Temple and Schur bounds for Fe₃ as a sulfide-bridged linear trimer

All 3 sites are Fe³⁺ (s = 5/2). H = Σ J Sᵢ·Sⱼ over 3 bonds (model values, cm⁻¹):
J = 400 on 1–3
J = 220 on 2–3
J = 200 on 1–2
Bound E(S), the lowest energy of total spin S, and find the ground state's spin.

Bounds are rounded outwards (lower ones down, upper ones up), and the terms of Schur's sum are rounded up. Errors and differences come from the printed numbers.

With S(…) summing spins, H is H₀ = 400 S₁·S₃ + 200 S(1,3)·S₂ plus V = 20 S₂·S₃. If S(1,3) has spin a, H₀ has Kambe's levels ε = 100 a(a+1) + 100 S(S+1) − 4375. Also 20 S₂·S₃ ≥ −20×(5/2)×(5/2 + 1) = −175.

By Weyl, a sector's nth level is at least its nth ε − 175; ρ is this bound for n = 2. Its first Kambe state has ⟨H⟩ = η ≥ E, where each bond of V adds J × projection factors × the dot product of the groups it joins. V's squared elements w to other states follow from 6j symbols, and only nonzero ones are listed. Temple gives E ≥ η − Σw/(ρ − η) if η < ρ. The Schur complement gives E ≥ L if L < ρ and Σ w/(ε − 175 − L) ≤ η − L.

S = 3/2, 4 multiplets: a = 1 at ε = −3800, 2 at −3400, 3 at −2800, 4 at −2000.
  η = −3800 + 20×(1/2)×(−7/2) = −3835, and ρ = −3575.
  To a = 2 at −3400: w = 20²×42/5 = 3360
  Temple: E ≥ −3835 − 3360/260 ≥ −3847.93.
  Schur: L = −3847.34 works, as 3360/272.34 ≤ 12.338 ≤ 12.34.

S = 1/2, 2 multiplets: a = 2 at ε = −3700, 3 at −3100.
  η = −3700 + 20×(1/2)×(−7) = −3770, and ρ = −3275.
  To a = 3 at −3100: w = 20²×27/16 = 675
  Temple: E ≥ −3770 − 675/495 ≥ −3771.37.
  Schur: L = −3771.36 works, as 675/496.36 ≤ 1.36 ≤ 1.36.

Diagonalization certifies −3843.7019 ≤ E(3/2) ≤ −3843.7018. Errors from that upper end, relative to η − E ≈ −3835 + 3843.7018 = 8.7018, with Schur and Ritz keeping the lowest Kambe states exactly:
  Weyl: ≥ −3975 (1509%)
  Temple: ≥ −3847.93 (49%)
  1 state: ≥ −3847.34 (42%), ≤ −3835 (100%)
  2 states: ≥ −3843.7077 (0.068%), ≤ −3843.645 (0.65%)
  3 states: ≥ −3843.7019 (<0.01%), ≤ −3843.7018 (<0.01%)

For other spins Weyl gives E(5/2) ≥ −3675 from a = 0, E(7/2) ≥ −2775 from a = 1, E(9/2) ≥ −1475 from a = 2, and no less for the rest. So S = 3/2 is lowest, by between −3771.36 + 3843.7018 = 72.3418 and −3770 + 3843.7019 = 73.7019 cm⁻¹.